Three spinless fermions in a tilted box, in one dimension

Three spinless fermions (ħ = m = 1) move in the continuum between hard walls at x = ±8, in the potential v(x) = 0.2x. They have the Gaussian repulsion w(r) = 0.5 exp(−r²). E is the lowest level, and E′ the second level.

Bounds, including those on one-particle levels and Onsager's cost, are rounded outwards (lower ones down, upper ones up). Gaps come from the printed numbers.

The lowest one-particle levels are:
orbital | free wavenumber | energy to first order in v | certified at least
1 | (1/16)π | 0.0193 + 0 | −0.9654
2 | (1/8)π | 0.0771 + 0 | −0.4904
3 | (3/16)π | 0.1735 + 0 | −0.1015
4 | (1/4)π | 0.3084 + 0 | 0.2421
5 | (5/16)π | 0.4819 + 0 | 0.5563
Dropping w gives E ≥ −0.9654 − 0.4904 − 0.1015 = −1.5573.

Onsager: w is positive definite, so the three particles with countercharges 0.8, 0.7 and 0.5 at −6.75, −4.5 and −1.75 have energy ≥ 0, self-terms included. In place of their repulsion, v gains 0.8w(|x + 6.75|) + 0.7w(|x + 4.5|) + 0.5w(|x + 1.75|), at a cost of ½(3 + 0.8² + 0.7² + 0.5²)w(0) + 0.56w(2.25) + 0.35w(2.75) + 0.4w(5) ≤ 1.097. The new levels give E ≥ −0.669 − 0.259 + 0.101 − 1.097 = −1.924, worse than dropping w.

A preliminary trial state gives E ≤ −1.47. Bazley's inequality w ≥ P[P(w + c)⁻¹P]⁻¹P − c holds for any projection P and shift c > 0. If P keeps the orbital products with energy under the cutoff −1.47 + 3c, all others stay at or above −1.47, and a finite matrix gives the bound. Projected singly, the pairs in the orbitals (1,2,3), even or odd under exchange, would trade means for harmonic means:
pair | number | ⟨w⟩ | 1/⟨1/(w + 0.05)⟩ − 0.05
(1,2) odd | 1 | 0.105 − 0.071 ≈ 0.034 | 0.012
(1,3) odd | 1 | 0.070 − 0.041 ≈ 0.029 | 0.009
(2,3) odd | 1 | 0.091 − 0.061 ≈ 0.030 | 0.009
First order is about −1.5573 + 0.034 + 0.029 + 0.030 ≈ −1.464. The cutoff −1.32 keeps one state and gives −1.526. The best trial state's main configurations in the first eight orbitals have these uncertified weights.
orbitals | energy | in that matrix's lowest state | in the best trial state
(1,2,3) | −0.9654 − 0.4904 − 0.1015 = −1.5573 | 1.0000 | 0.9868
(1,2,4) | −0.9654 − 0.4904 + 0.2421 = −1.2137 | left out | 0.0112
(2,3,4) | −0.4904 − 0.1015 + 0.2421 = −0.3498 | left out | 0.0003
(1,2,5) | −0.9654 − 0.4904 + 0.5563 = −0.8995 | left out | 0.0003
all others | – | under 0.0005 | 0.0014

Rayleigh–Ritz gives upper bounds, and gaps are relative to w's effect, 0.0846.
c | cutoff | states | lower | upper | gap | time
0.05 | −1.32 | 1 | −1.526 | −1.464 | 73% | 20 ms
0.2 | −0.87 | 3 | −1.500 | −1.469 | 37% | 30 ms
0.5 | 0.03 | 12 | −1.484 | −1.470 | 17% | 30 ms
1 | 1.53 | 50 | −1.4762 | −1.4715 | 5.6% | 30 ms
1.5 | 3.03 | 123 | −1.4740 | −1.4721 | 2.2% | 40 ms
3 | 7.53 | 513 | −1.47277 | −1.47262 | 0.18% | 0.14 s
5 | 13.53 | 1323 | −1.4726697 | −1.4726621 | 0.0090% | 0.98 s
So −1.4726697 ≤ E ≤ −1.4726621. The trial state has ⟨Σw⟩ ≈ 0.0770 and largest natural occupations 1.000, 0.999, 0.999, 0.001.

The same method encloses the other states.
state | bound without w | main orbitals and weight | lower | upper | minus E
second level | −1.2137 | (1,2,4), 97% | −1.1341769 | −1.1341691 | [0.3384852, 0.3385006]
third level | −0.8995 | (1,2,5), 96% | −0.8227570 | −0.8227485 | [0.6499051, 0.6499212]

Other repulsions give:
w | E | E′ − E
0.05 exp(−r²) | [−1.54802, −1.54801] | [0.34304, 0.34306]
0.125 exp(−r²) | [−1.53459, −1.53457] | [0.34214, 0.34218]
0.25 exp(−r²) | [−1.51302, −1.51297] | [0.34074, 0.34085]
0.75 exp(−r²) | [−1.43600, −1.43573] | [0.33639, 0.33695]